Low levels of the attractive Hellmann potential, bounded by tangent power laws

In the continuum in three dimensions, H = −½∇² + V(r) in atomic units, with V(r) = −(1 + e^(−0.2r))/r. A level (n,ℓ) has n radial nodes and angular momentum ℓ. Bound (0,0), (0,1), (0,2), (2,0), (1,2), (0,4), (2,1), (1,3) and (3,0), with errors relative to each level's binding energy.

Bounds are rounded outwards (lower ones down, upper ones up). Errors and gaps come from the printed numbers.

Here V′ = 1/r² + 0.2(5 + r)e^(−0.2r)/r² is positive, and V″ = −2/r³ − 0.04(50 + 10r + r²)e^(−0.2r)/r³. If V is a convex function of h(r), each tangent c + a h lies below V and bounds every level from below, by min–max. Concavity gives upper bounds. Any contact radius t is valid. The tables round the best t, and give the tangent's a and c, the level in the potential a h, and the bound that results. Errors are measured from the middle of the node count's intervals, in the last table.

For h = −1/r, rV″ + 2V′ = −0.04e^(−0.2r) is negative, so V is concave in h. Then a = 1 + (1 + 0.2t)e^(−0.2t) and c = 0.2e^(−0.2t). The Coulomb levels give E ≤ c − 0.5a²/N², with N = n + ℓ + 1. This is best where t³V′ = t + (t + 0.2t²)e^(−0.2t) equals N².
level | N | t | a | c | level of a h | upper | error
(0,0) | 1 | 0.5 | 1.99532 | 0.18097 | −1.99065 | −1.8096 | 0.25%
(0,1) | 2 | 2.1 | 1.9330 | 0.13141 | −0.46706 | −0.3356 | 1.9%
(0,2) | 3 | 5.2 | 1.72105 | 0.07069 | −0.16456 | −0.0938 | 6.1%
(2,0) | 3 | 5.2 | 1.72105 | 0.0707 | −0.1646 | −0.093 | 17%
(1,2) | 4 | 12.4 | 1.2914 | 0.01675 | −0.05212 | −0.0353 | 20%
(0,4) | 5 | 24 | 1.04773 | 0.001646 | −0.021955 | −0.02030 | 2.8%
(2,1) | 4 | 12.4 | 1.2914 | 0.01675 | −0.05212 | −0.0353 | 26%
(1,3) | 5 | 24 | 1.0477 | 0.00165 | −0.02195 | −0.0203 | 12%
(3,0) | 4 | 12.4 | 1.2914 | 0.01675 | −0.05212 | −0.0353 | 29%

For h = −1/r^(3/2), rV″ + 5V′/2 = 0.5/r² − 0.02(5 + 2r)(r − 5)e^(−0.2r)/r² is positive, so V is convex in h. Then a = 2√t/3 + 2√t (5 + t)e^(−0.2t)/15 and c = (2t − 5)e^(−0.2t)/(15t) − 1/(3t). By scaling, E ≥ c + 0.5ε(2a)⁴, where ε is a node-count bound for −∇² − 1/r^(3/2).
level | ε | t | a | c | level of a h | lower | error
(0,0) | −0.29863 | 0.35 | 0.7879 | −1.716 | −0.921 | −2.64 | 46%
(0,1) | −0.0026538 | 1.75 | 1.721 | −0.2307 | −0.1862 | −0.417 | 22%
(0,2) | −0.00019705 | 4.6 | 2.5239 | −0.04821 | −0.06397 | −0.1122 | 12%
(2,0) | −0.0014003 | 2.2 | 1.9059 | −0.16322 | −0.14781 | −0.312 | 177%
(1,2) | −0.000055882 | 8.2 | 2.8867 | −0.02267 | −0.03104 | −0.0538 | 22%
(0,4) | −0.0000080925 | 22 | 3.33425 | −0.013701 | −0.008001 | −0.02171 | 4.0%
(2,1) | −0.00011355 | 5.8 | 2.6927 | −0.03369 | −0.04776 | −0.0815 | 70%
(1,3) | −0.000012278 | 18.3 | 3.194 | −0.01525 | −0.01022 | −0.0255 | 11%
(3,0) | −0.00030303 | 3.9 | 2.39083 | −0.06353 | −0.07921 | −0.1428 | 186%

From below, V ≥ −2/r gives E ≥ −2/N²: −2.00 for (0,0), −0.500 for (0,1), −0.223 for (0,2), −0.223 for (2,0), −0.1250 for (1,2), −0.0800 for (0,4), −0.1250 for (2,1), −0.0800 for (1,3) and −0.1250 for (3,0).

A validated node count gives the true levels. They are shown with the gap between the best bounds above, the uncertified mean radius, and the local power 1 + rV″/V′ there:
level | E between | envelope gap | ⟨r⟩ | power
(0,0) | −1.81409 and −1.81408 | 10% | 0.753 | −1.01
(0,1) | −0.34223 and −0.34222 | 24% | 2.61 | −1.08
(0,2) | −0.09988 and −0.09987 | 18% | 6.22 | −1.27
(2,0) | −0.1125 and −0.1124 | 116% | 7.68 | −1.33
(1,2) | −0.04395 and −0.04394 | 42% | 14.7 | −1.38
(0,4) | −0.020884 and −0.020883 | 6.8% | 25.3 | −1.16
(2,1) | −0.04797 and −0.04796 | 96% | 15.3 | −1.37
(1,3) | −0.02300 and −0.02299 | 23% | 26.7 | −1.13
(3,0) | −0.05002 and −0.05001 | 179% | 15.5 | −1.37

Of the eight steps between these levels in order of energy, the envelopes prove (0,0) < (0,1), (0,1) < (2,0) and (1,2) < (1,3). Concavity in −1/r itself (Baumgartner–Grosse–Martin) puts (2,1) below (1,2), (1,3) below (0,4) and (3,0) below (2,1), in fact by 0.0040, 0.0021 and 0.0021.